Gap of a frustration-free condensate with 3 modes

N bosons with annihilators a, b, c have the Hamiltonian H/N, where H = B₁†B₁ + B₂†B₂ + B₃†B₃ and
B₁ = a² − 4bc
B₂ = ab − 2c²
B₃ = ac − 2b²
Bound the least nonzero level Δ as N → ∞.

All bounds are rounded outwards (lower ones down, upper ones up). The percentage width comes from the printed bounds.

H is a sum of positive terms hᵢⱼ, one for each pair of particles. On monomials in the creation operators it acts by differentiation, and is an integer matrix. Two particles: H = [[2,−4], [−8,16]] on a²,bc; H = [[1,−4], [−2,8]] on ab,c²; H = [[1,−4], [−2,8]] on ac,b². So a pair term has norm 18.

Upper bounds. A condensate φ on which every B vanishes has zero energy. Move one boson to an eigenvector of the weighted sum of ∇B∇Bᵀ/|φ|². That state is an eigenstate of H/N up to an error of order 1/√N, so each nonzero eigenvalue x is at least Δ. For example, by amplitudes a:b:c,
2:1:1 has [[3,−3,−3], [−3,6,0], [−3,0,6]], x(x − 6)(x − 9) = 0, so Δ ≤ 6.

Lower bounds. H² sums products of pair terms that coincide (≥ 0), share one particle (T) or are disjoint (R ≥ 0). If T + tR ≥ κH for n particles and some fixed t, averaging over the n-subsets of N particles gives T + tR(n − 3)/(N − 3) ≥ κH(N − 2)/(n − 2). For large N the left side is at most H², so Δ ≥ κ/(n − 2). For n = 3, κ is the least generalized eigenvalue away from the zero mode. On the classes of connected states on which H acts, leaving out repeated spectra:
a³,abc,b³,c³: H = [[6,−4,0,0], [−24,18,−12,−12], [0,−2,24,0], [0,−2,0,24]], T = [[24,−24,48,48], [−144,162,−396,−396], [48,−66,384,24], [48,−66,24,384]], (κ − 15)(κ² − 21κ + 36) = 0, κ = (21 − 3√33)/2
a²b,ac²,b²c: H = [[4,−4,−8], [−4,10,−4], [−8,−4,40]], T = [[42,12,−192], [12,42,−132], [−192,−132,1032]], 2κ² − 57κ + 135 = 0, κ = (57 − 3√241)/4
So Δ ≥ 1.88.
For n = 4, t = 1, κ is the least generalized eigenvalue away from the zero mode. On the classes of connected states on which H acts, leaving out repeated spectra:
a⁴,a²bc,ab³,ac³,b²c²: H = [[12,−4,0,0,0], [−48,22,−12,−12,−16], [0,−4,27,0,−4], [0,−4,0,27,−4], [0,−8,−6,−6,80]], T + R = [[120,−64,48,48,64], [−768,540,−384,−384,−1248], [192,−128,558,72,−328], [192,−128,72,558,−328], [384,−624,−492,−492,5280]], (κ − 18)(11κ³ − 1074κ² + 24228κ − 96984) = 0, κ = 5.093
a³b,a²c²,ab²c,b⁴,bc³: H = [[9,−4,−8,0,0], [−6,14,−4,0,−12], [−24,−8,43,−24,−12], [0,0,−2,48,0], [0,−8,−4,0,72]], T + R = [[162,8,−256,192,144], [12,204,−96,96,−768], [−768,−192,1494,−1968,−1176], [48,16,−164,1920,24], [144,−512,−392,96,4248]], 5κ⁴ − 681κ³ + 30798κ² − 511596κ + 2096280 = 0, κ = 5.976
So Δ ≥ 2.54.

Lower bounds on Δ as n grows. Knabe's version uses only the n-particle gap ε and the pair term's norm, and the other columns are κ/(n − 2):
n | largest matrix | gap ε of H ≥ | Knabe (ε − 18)/(n − 2) | t = 0 | t = 1 | t = 100 | seconds
3 | 4 | 12 | none | 1.88 | 1.88 | 1.88 | 0.02
4 | 5 | 15.68 | none | 1.97 | 2.54 | 4.19 | 0.03
5 | 7 | 20.05 | 41/60 | 2.05 | 3.15 | 5.12 | 0.03
7 | 12 | 30.69 | 2.538 | 2.18 | 4.12 | 5.80 | 0.03
10 | 22 | 49.61 | 3.95 | 2.31 | 4.98 | 5.971 | 0.04
15 | 46 | 81.22 | 4.86 | 2.41 | 5.53 | 5.9940 | 0.06
25 | 117 | 141.6 | 5.37 | 2.45 | 5.76 | 5.9971 | 0.1

So 5.9971 ≤ Δ ≤ 6, a width of 0.048% of the upper bound. A worst state (uncertified) at n = 25, t = 100 has mean composition 64:18:18%, against 67:17:17% (100% in all before rounding) for the best condensate above.